Temple and Lehmann bounds for a sum of two powers in the s wave

In the continuum in three dimensions, H = −∇² + V(r) (ħ = 1, mass ½), with V(r) = r^(3/2) − 0.2/√r. Bound the lowest level E with ℓ = 0, using N-term polynomials in r times r e^(−1.25r) or in r² times r e^(−0.4r²) as reduced radial functions. Errors are relative to the kinetic energy.

Bounds are rounded outwards (lower ones down, upper ones up), and Temple's parameter ρ is rounded down. Errors and the gap come from the printed numbers.

Temple's bound, E ≥ ⟨H⟩ − σ²/(ρ − ⟨H⟩) with σ² = ⟨H²⟩ − ⟨H⟩², follows from (H − E)(H − ρ) ≥ 0. It needs a ρ above ⟨H⟩ and no higher than the rest of this sector's spectrum. Interval arithmetic shows V ≥ 13.2864 − 0.00167616/sinh²(0.24r) − 13.293504 sech²(0.24r). That Pöschl–Teller potential, a constant plus α²s(s − 1)/sinh²(αr) − α²b(b + 1) sech²(αr) with α = 0.24, s = 0.97 and b = 14.7, adds −α²(b − s − 2n)² to that constant for n nodes. It therefore has its second level at 13.2864 − (0.24·11.73)² ≈ 5.361, so take ρ = 5.3. For reference, node counting gives 2.5146238 < E < 2.5146239, with a kinetic energy near 1.19. The tables give the N-term Ritz upper bound, that state's variance and Temple bound, and Lehmann's lower bound. Brackets give errors from the middle of the node count's interval.

For u = r e^(−1.25r), Hu/u = 2.5/r − 0.2/√r − 1.5625 + r^(3/2). ⟨1/r⟩ = 5/4 = 1.25, ⟨1/√r⟩ = 3√10 √π/16 ≈ 1.05094 and ⟨r^(3/2)⟩ = 21√10 √π/80 ≈ 1.47131, so ⟨H⟩ ≈ 2.82362. The square is 6.25/r² − 1/r^(3/2) − 7.7725/r + 0.625/√r + 2.44140625 + 5√r − 0.4r − 3.125r^(3/2) + r³, so ⟨H²⟩ ≈ 19.5313 − 1.7516 − 9.7156 + 0.6568 + 2.4414 + 5.2547 − 0.4800 − 4.5978 + 3.8400 ≈ 15.179 and σ² ≈ 7.206. Temple subtracts 7.206/2.476 ≈ 2.910.
With u normalized and ru added, the matrices of 1, H and H² are S ≈ [[1, 1.2], [1.2, 1.92]], H ≈ [[2.82362, 3.06317], [3.06317, 6.53213]] and G ≈ [[15.1791, 4.04308], [4.04308, 31.0536]]. From the unrounded entries, Ritz's equation is λ² − 9.58723λ + 18.8776 ≈ 0. Lehmann's bound, the best Temple bound in the span, is the root below ρ of det(G − ρH − λ(H − ρS)), here λ² − 39.1960λ + 80.9555 ≈ 0.
N | Ritz | its σ² | its Temple bound | Lehmann
1 | 2.83 (27%) | 7.21 | −0.09 (219%) | −0.09 (219%)
2 | 2.77 (21%) | 3.79 | 1.27 (105%) | 2.18 (28%)
3 | 2.552 (3.1%) | 0.364 | 2.419 (8.0%) | 2.464 (4.3%)
4 | 2.528 (1.1%) | 0.757 | 2.25 (22%) | 2.466 (4.1%)
6 | 2.5171 (0.21%) | 0.0497 | 2.499 (1.3%) | 2.5101 (0.38%)
8 | 2.51501 (0.032%) | 0.0423 | 2.499 (1.3%) | 2.5122 (0.20%)
At N = 8 (0.1 s), the Ritz state's innermost 1% of probability carries 84% of σ², and its outermost 1% carries 5%.

For u = r e^(−0.4r²), Hu/u = −0.2/√r + 2.4 + r^(3/2) − 0.64r². ⟨1/√r⟩ ≈ 0.96727205, ⟨r^(3/2)⟩ ≈ 1.5113626 and ⟨r²⟩ = 15/8 = 1.875, so ⟨H⟩ ≈ 2.517908. The square is 0.04/r − 0.96/√r + 5.76 − 0.4r + 5.056r^(3/2) − 3.072r² + r³ − 1.28r^(7/2) + 0.4096r⁴, so ⟨H²⟩ ≈ 0.04037 − 0.92858 + 5.76000 − 0.50463 + 7.64145 − 5.76000 + 3.15392 − 5.44091 + 2.40000 ≈ 6.36162 and σ² ≈ 0.02176. Temple subtracts 0.02176/2.782 ≈ 0.007822.
Adding r²u gives S ≈ [[1, 1.875], [1.875, 5.85938]], H ≈ [[2.51791, 4.69843], [4.69843, 21.5746]] and G ≈ [[6.36162, 11.7806], [11.7806, 92.093]]. From the unrounded entries, Ritz's equation is λ² − 7.982440λ + 13.75897 ≈ 0. Lehmann's is λ² − 8.733558λ + 15.62226 ≈ 0.
N | Ritz | its σ² | its Temple bound | Lehmann
1 | 2.51791 (0.28%) | 0.0218 | 2.5100 (0.39%) | 2.5100 (0.39%)
2 | 2.5179 (0.28%) | 0.0218 | 2.5100 (0.39%) | 2.5103 (0.36%)
3 | 2.51500 (0.032%) | 0.00479 | 2.5132 (0.12%) | 2.5134 (0.10%)
4 | 2.51480 (0.015%) | 0.002953 | 2.51373 (0.075%) | 2.51375 (0.073%)
6 | 2.514668 (0.0037%) | 0.00123 | 2.51422 (0.034%) | 2.51422 (0.034%)
8 | 2.514643 (0.0016%) | 0.000727 | 2.51438 (0.020%) | 2.51438 (0.020%)
At N = 8 (0.1 s), the Ritz state's innermost 1% of probability carries 59% of σ², and its outermost 1% carries 6%. The node count's ρ = 5.42 would take Lehmann's bound to 2.51441 (0.018%).

With ρ = 5.3, the tables give at best 2.51438 ≤ E ≤ 2.514643, a gap of 0.022%.